Bounds on the lowest ²Σu⁺ and ⁴Σu⁺ levels of three electrons on four charges 5/4 (line with spacings R, 3R/2 and R, R = 1.5 bohr)

Three electrons move in the continuum around fixed point charges: X(1), X(2), X(3) and X(4) lie on a line in that order, with spacings R, 3R/2 and R, where R = 1.5. In atomic units Ĥ = h₁ + h₂ + h₃ + 1/r₁₂ + 1/r₁₃ + 1/r₂₃, with h = −∇²/2 − (5/4)/r_X(1) − (5/4)/r_X(2) − (5/4)/r_X(3) − (5/4)/r_X(4). Energies omit the Coulomb energy among the centres, 2·(25/16)/1.5 + (25/16)/2.25 + 2·(25/16)/3.75 + (25/16)/5.25 ≈ 3.909. The point group is D∞h, of whose rotations about the z axis only multiples of 45° are used to sort the states. In each of the sectors ²Σu⁺ (transforming like z) and ⁴Σu⁺, the levels are E₀ ≤ E₁ ≤ …, with each multiplet counted once. Enclose E₀.

Bounds are rounded outwards (lower ones and ρ down, upper ones up). Percentage gaps come from the printed numbers.

The simplest bound unites the centres. With the hydrogen-like g_A = −∇²/2 − 5/r_A, h = (1/4)g_X(1) + (1/4)g_X(2) + (1/4)g_X(3) + (1/4)g_X(4), so dropping the repulsion and filling each g's shells gives at least −28.125 for doublets (1s² 2s) and −18.75 for quartets (1s 2s 2p). The states of h below −0.67 are counted by the eigenvalues above 1 of its Birman–Schwinger kernel. Expanding that in 1540 Sturmians, with a bound on the rest, shows that eigenvalue number 24 is at most 0.986, so there are only 23: 5×σg + 4×σu + 3×πu + 2×πg + δg + δu. Gaussian orbitals |i⟩ approximate those, and σg + πg more allow for correlation. Bounds on their residuals prove h ≥ Σ eᵢ|i⟩⟨i| − 0.67(1 − P), where P projects on all 26. These are the main ones used below, with their radius about the centre of charge, their mean inverse distance from each kind of centre (which shows where they sit) and their e:

orbital | √⟨r²⟩ | ⟨1/r_X(1)⟩ | ⟨1/r_X(2)⟩ | e
1σg | 1.76 | 0.53 | 0.87 | −2.6088
1σu | 2.12 | 0.64 | 0.79 | −2.4339
2σg | 2.51 | 0.71 | 0.56 | −1.8564
2σu | 2.69 | 0.65 | 0.67 | −1.5404
1πu | 2.4 | 0.35 | 0.49 | −1.4461
1πg | 3.0 | 0.38 | 0.42 | −1.1985
3σg | 3.1 | 0.31 | 0.43 | −1.1871
1δg | 3.4 | 0.27 | 0.33 | −0.9314
4σg | 4.4 | 0.33 | 0.33 | −0.8766

Without repulsion a configuration has its bare energy, the sum of its e. Bazley's projection restores part of the repulsion: by Cauchy–Schwarz, 1/r₁₂ is at least the operator that is (Q r₁₂ Q)⁻¹ on a set Q of orbital pairs and 0 elsewhere. One use of it is to split Ĥ into pairs, as half the sum of hᵢ + hⱼ + 2/rᵢⱼ. Each term is then above −4.424 (³Σu⁺) as a triplet and −4.439 (¹Σg⁺) as a singlet. That gives (3/4)(−4.424 − 4.439) ≥ −6.648 for doublets, which have on average 3/2 pairs of each kind, and (3/2)(−4.424) ≥ −6.636 for quartets, whose three pairs are all triplets. With the three projected repulsions kept together, a state with an electron outside P is only known to lie above the other two electrons' bound plus that electron's −0.67. That is a ceiling on the bounds, at −4.766 − 0.67 = −5.436 for doublets and −4.722 − 0.67 = −5.392 for quartets. With all pairs in Q, the sectors with the lowest bounds are:

sector | lowest configuration | bare | configurations | E₀ ≥
²Σu⁺ | (1σg)² 1σu | −2.6088 − 2.6088 − 2.4339 = −7.6515 | 400 | −6.302
²Σg⁺ | 1σg (1σu)² | −2.6088 − 2.4339 − 2.4339 = −7.4766 | 402 | −6.161
²Πu | (1σg)² 1πu | −2.6088 − 2.6088 − 1.4461 = −6.6637 | 552 | −5.477
²Πg | 1σg 1σu 1πu | −2.6088 − 2.4339 − 1.4461 = −6.4888 | 552 | ceiling
²Δg | (1σg)² 1δg | −2.6088 − 2.6088 − 0.9314 = −6.1490 | 357 | ceiling
⁴Σu⁺ | 1σg 1σu 2σg | −2.6088 − 2.4339 − 1.8564 = −6.8991 | 163 | −5.824
⁴Σg⁺ | 1σg 1σu 2σu | −2.6088 − 2.4339 − 1.5404 = −6.5831 | 147 | −5.508
⁴Πg | 1σg 1σu 1πu | −2.6088 − 2.4339 − 1.4461 = −6.4888 | 252 | −5.448
⁴Πu | 1σg 1σu 1πg | −2.6088 − 2.4339 − 1.1985 = −6.2412 | 252 | ceiling
⁴Δu | 1σg 1σu 1δg | −2.6088 − 2.4339 − 0.9314 = −5.9741 | 160 | ceiling

The next bare energies in ²Σu⁺ are 1σg 1σu 2σg at −6.8991, (1σg)² 2σu at −6.7580 and (1σu)² 2σu at −6.4082. The next bare energies in ⁴Σu⁺ are 1σg 1σu 3σg at −6.2298, 1σg 2σg 2σu at −6.0056 and 1σg 1σu 4σg at −5.9193. With Q limited to pairs of the lowest orbitals (26 s in all), the ceiling and the first two levels' bounds are:

orbitals | ²Σu⁺ ceiling | E₀ ≥ | E₁ ≥ | ⁴Σu⁺ ceiling | E₀ ≥ | E₁ ≥
2 | −5.454 | −6.598 | −6.367 | −5.411 | −6.598 | −6.006
3 | −5.443 | −6.347 | −6.313 | −5.399 | −5.916 | −5.906
4 | −5.443 | −6.335 | −5.911 | −5.394 | −5.911 | −5.846
8 | −5.441 | −6.328 | −5.911 | −5.394 | −5.911 | −5.845
12 | −5.438 | −6.318 | −5.685 | −5.394 | −5.841 | −5.600
23 | −5.437 | −6.309 | −5.671 | −5.392 | −5.829 | ceiling
24 | −5.436 | −6.305 | −5.665 | −5.392 | −5.824 | ceiling
26 | −5.436 | −6.302 | −5.664 | −5.392 | −5.824 | ceiling

For a normalized ψ of K symmetrized correlated Gaussians, λ = ⟨Ĥ⟩ is an upper bound and r = (Ĥ − λ)ψ is the residual. If λ < ρ ≤ E₁, then (Ĥ − E₀)(Ĥ − ρ) ≥ 0, which gives Temple's E₀ ≥ λ − ‖r‖²/(ρ − λ). Even with half its kinetic energy, h is certified to stay above −3.8. So with T the electrons' kinetic energy and any s > 0, Ĥ + c ≥ (T + s)/2 for c = 11.4 + s/2. Dividing the product by Ĥ + c discounts the residual's short wavelengths, and gives the weighted bound E₀ ≥ λ − μ(ρ + c)/(ρ − λ) for a certified μ ≥ 2⟨r|(T + s)⁻¹|r⟩. Both norms are rounded up far enough to cover the rounding of λ.

²Σu⁺ has ρ = −5.664, s = 2 and c = 12.4:

K | λ | ‖r‖² | μ | Temple's bound | weighted bound | seconds
4 | −6.090 | 2.62 | 0.219 | −12.25 | −9.553 | 0.1
8 | −6.177 | 2.03 | 0.107 | −10.14 | −7.582 | 0.4
16 | −6.219 | 1.66 | 0.0464 | −9.21 | −6.783 | 1.0
32 | −6.235 | 1.06 | 0.0193 | −8.10 | −6.463 | 2.7
64 | −6.2423 | 0.692 | 0.00589 | −7.44 | −6.3110 | 13
128 | −6.2444 | 0.357 | 0.00156 | −6.860 | −6.2626 | 49
256 | −6.24492 | 0.162 | 0.000325 | −6.524 | −6.24869 | 210

In the last row ρ − λ = 0.58092, so the weighted bound subtracts 0.000325·6.736/0.58092 ≤ 0.00377.

⁴Σu⁺ has ρ = −5.392, s = 2 and c = 12.4:

K | λ | ‖r‖² | μ | Temple's bound | weighted bound | seconds
4 | −5.698 | 2.55 | 0.150 | −14.04 | −9.134 | 0.2
8 | −5.748 | 1.82 | 0.0702 | −10.87 | −7.130 | 0.4
16 | −5.779 | 1.36 | 0.0326 | −9.30 | −6.370 | 1.1
32 | −5.791 | 0.866 | 0.0102 | −7.97 | −5.971 | 3.4
64 | −5.7956 | 0.468 | 0.00269 | −6.96 | −5.8424 | 11
128 | −5.7965 | 0.241 | 0.000600 | −6.393 | −5.8069 | 53
256 | −5.79677 | 0.123 | 0.000127 | −6.101 | −5.79897 | 200

In the last row ρ − λ = 0.40477, so the weighted bound subtracts 0.000127·7.008/0.40477 ≤ 0.00220.

Here are the lower bounds together. In brackets is each one's gap to the best upper bound, relative to the ionization energy (the ion's ground energy, from a separate trial function, less this level's upper bound: −4.755 + 6.244 = 1.489 for ²Σu⁺) and the mean electron repulsion (1.050 for ⁴Σu⁺).

method | ²Σu⁺ | ⁴Σu⁺
united centres | −28.125 (1469%) | −18.75 (1234%)
bare | −7.6515 (94%) | −6.8991 (105%)
pairs | −6.648 (27%) | −6.636 (80%)
Bazley, 26 orbitals | −6.302 (3.8%) | −5.824 (2.6%)
Temple | −6.524 (19%) | −6.101 (29%)
weighted | −6.24869 (0.25%) | −5.79897 (0.21%)
E₀ ∈ | [−6.24869, −6.24492] | [−5.79897, −5.79677]

⁴Σu⁺ − ²Σu⁺ is in [0.44595, 0.45192], and the first row whose bound on ⁴Σu⁺ proves that order is "Bazley, 26 orbitals". Adding at least 3.908 for the centres puts ²Σu⁺ above −2.341, at least 0.002 above separated centres with one 1s electron on a charge 5/4, one 1s electron on another charge 5/4 and one 1s electron on another charge 5/4 (−25/32 − 25/32 − 25/32 = −2.34375). Adding at least 3.908 for the centres puts ⁴Σu⁺ above −1.891, at least 0.452 above separated centres with one 1s electron on a charge 5/4, one 1s electron on another charge 5/4 and one 1s electron on another charge 5/4. The lowest doublet is ²Σu⁺, as the same methods give ²Σg⁺ ≥ −6.161, ²Πu ≥ −5.477 and at least −5.436 in every other sector. The lowest quartet is ⁴Σu⁺, as the same methods give ⁴Σg⁺ ≥ −5.508, ⁴Πg ≥ −5.448 and at least −5.392 in every other sector. The last trial functions have these means, which are not bounds (Σ runs over the electrons or their pairs, and equivalent centres are averaged):

state | kinetic energy | r₁₂ | Σ1/rᵢⱼ | Σ1/r_X(1) | Σ1/r_X(2)
²Σu⁺ | 2.561 | 3.11 | 1.267 | 1.815 | 2.214
⁴Σu⁺ | 3.029 | 3.45 | 1.050 | 1.903 | 2.048